A waveguide of width 5 with three bulges

x | 0 | 2 | 4 | 5 | 9 | 13 | 16 | 17 | 20 | 22
ceiling | 5 | 6 | 1 | 3 | 3 | 2 | 0 | 1 | 1 | −5
floor | 0 | −2 | −4 | −5 | −7 | −6 | −5 | −7 | −9 | −10

Two hard walls run straight between these heights, and level beyond them. Bound the eigenvalues λₙ of −∇² below the continuum.

Bounds are rounded outwards (lower ones down, upper ones up), and all levels with the potential V are rounded down. Gaps and percentages come from the printed numbers.

The continuum's edge is π²/25 = 0.3947842. A cross-section of width w costs at least V = π²/w², so the lowest level of −f″ + Vf is a lower bound. Trial states f(x) times the local transverse ground state instead see W = V + (π²(a² + ab + b²)/3 + (a − b)²/4)/w², where a and b are the floor's and ceiling's slopes. So every level of −f″ + Wf is an upper bound (Born–Huang).

x | w | a, b | Ww²
0 to 2 | 5 to 8 | −1, 1/2 | 5π²/4 + 9/16 = 12.90
2 to 4 | 8 to 5 | −1, −5/2 | 17π²/4 + 9/16 = 42.51
4 to 5 | 5 to 8 | −1, 2 | 2π² + 9/4 = 21.99
5 to 9 | 8 to 10 | −1/2, 0 | 13π²/12 + 1/16 = 10.75
9 to 13 | 10 to 8 | 1/4, −1/4 | 49π²/48 + 1/16 = 10.14
13 to 16 | 8 to 5 | 1/3, −2/3 | 10π²/9 + 1/4 = 11.22
16 to 17 | 5 to 8 | −2, 1 | 2π² + 9/4 = 21.99
17 to 20 | 8 to 10 | −2/3, 0 | 31π²/27 + 1/9 = 11.44
20 to 22 | 10 to 5 | −1/2, −3 | 55π²/12 + 25/16 = 46.80

At the energy edge − κ², the solution that decays on the left starts with f′/f = κ. By Sturm, a level lies lower exactly if f has a node or ends with f′/f < −κ. In unit steps, integrate with each step's least V at κ = 0.5, and with its largest W at κ = 0.43. The integration carries unrounded values.

to x | w there | least V | f′/f | largest W | f′/f
1 | 13/2 | 0.234 | 0.395 | 0.516 | 0.509
2 | 8 | 0.154 | 0.290 | 0.305 | 0.403
3 | 13/2 | 0.154 | 0.232 | 1.006 | 0.786
4 | 5 | 0.234 | 0.260 | 1.700 | 1.176
5 | 8 | 0.154 | 0.214 | 0.880 | 0.877
6 | 17/2 | 0.137 | 0.169 | 0.168 | 0.442
7 | 9 | 0.122 | 0.125 | 0.149 | 0.262
8 | 19/2 | 0.109 | 0.079 | 0.133 | 0.144
9 | 10 | 0.099 | 0.030 | 0.119 | 0.044
10 | 19/2 | 0.099 | −0.016 | 0.112 | −0.055
11 | 9 | 0.109 | −0.053 | 0.125 | −0.150
12 | 17/2 | 0.122 | −0.081 | 0.140 | −0.262
13 | 8 | 0.137 | −0.097 | 0.158 | −0.428
14 | 7 | 0.154 | −0.097 | 0.229 | −0.713
15 | 6 | 0.201 | −0.045 | 0.312 | −1.979
16 | 5 | 0.274 | 0.082 | 0.449 | node
17 | 8 | 0.154 | 0.085 | 0.880 | –
18 | 26/3 | 0.131 | 0.066 | 0.179 | –
19 | 28/3 | 0.113 | 0.032 | 0.152 | –
20 | 10 | 0.099 | −0.014 | 0.131 | –
21 | 15/2 | 0.099 | −0.062 | 0.832 | –
22 | 5 | 0.175 | −0.034 | 1.872 | –

The first ends above −0.5 with no node, so no level is below 0.1447. The second has a node, so λ₁ ≤ 0.2099. These and finer steps give these levels, where with V only the first is a bound:

step | levels with V | with W
1 | 0.1502, 0.2041, 0.2732, 0.3684 | 0.2032
1/4 | 0.1615, 0.2244, 0.2953, 0.3842 | 0.1921, 0.3539
1/32 | 0.1650, 0.2313, 0.3029, 0.38871 | 0.1891, 0.3422

Cutting off a lead 1.5 widths down with a Robin wall of coefficient κ leaves a tail that costs at least its threshold minus κ². So λₙ is at least the smaller of that and the cut region's n-th level, which finite elements bound by Lehmann–Goerisch. The same functions, with tails that decay at the rate κ, give upper bounds. Binding is the edge minus the upper bound.

n | κ | lower | upper | binding/edge | gap/binding
1 | 0.4612 | 0.181959 | 0.181962 | 53.9% | 0.0014%
2 | 0.2851 | 0.313442 | 0.313464 | 20.6% | 0.027%
3 | 0.0282 | 0.3939742 | 0.3939835 | 0.20% | 1.2%

Neumann cuts at x = 0 and 22 leave level 4 at or above 0.4833, so exactly three levels lie below the edge. Of the binding energies of the first two, in steps of 1/32, V gives 108% and 201%, and W gives 97% and 65%. The stepped V also has one spurious level.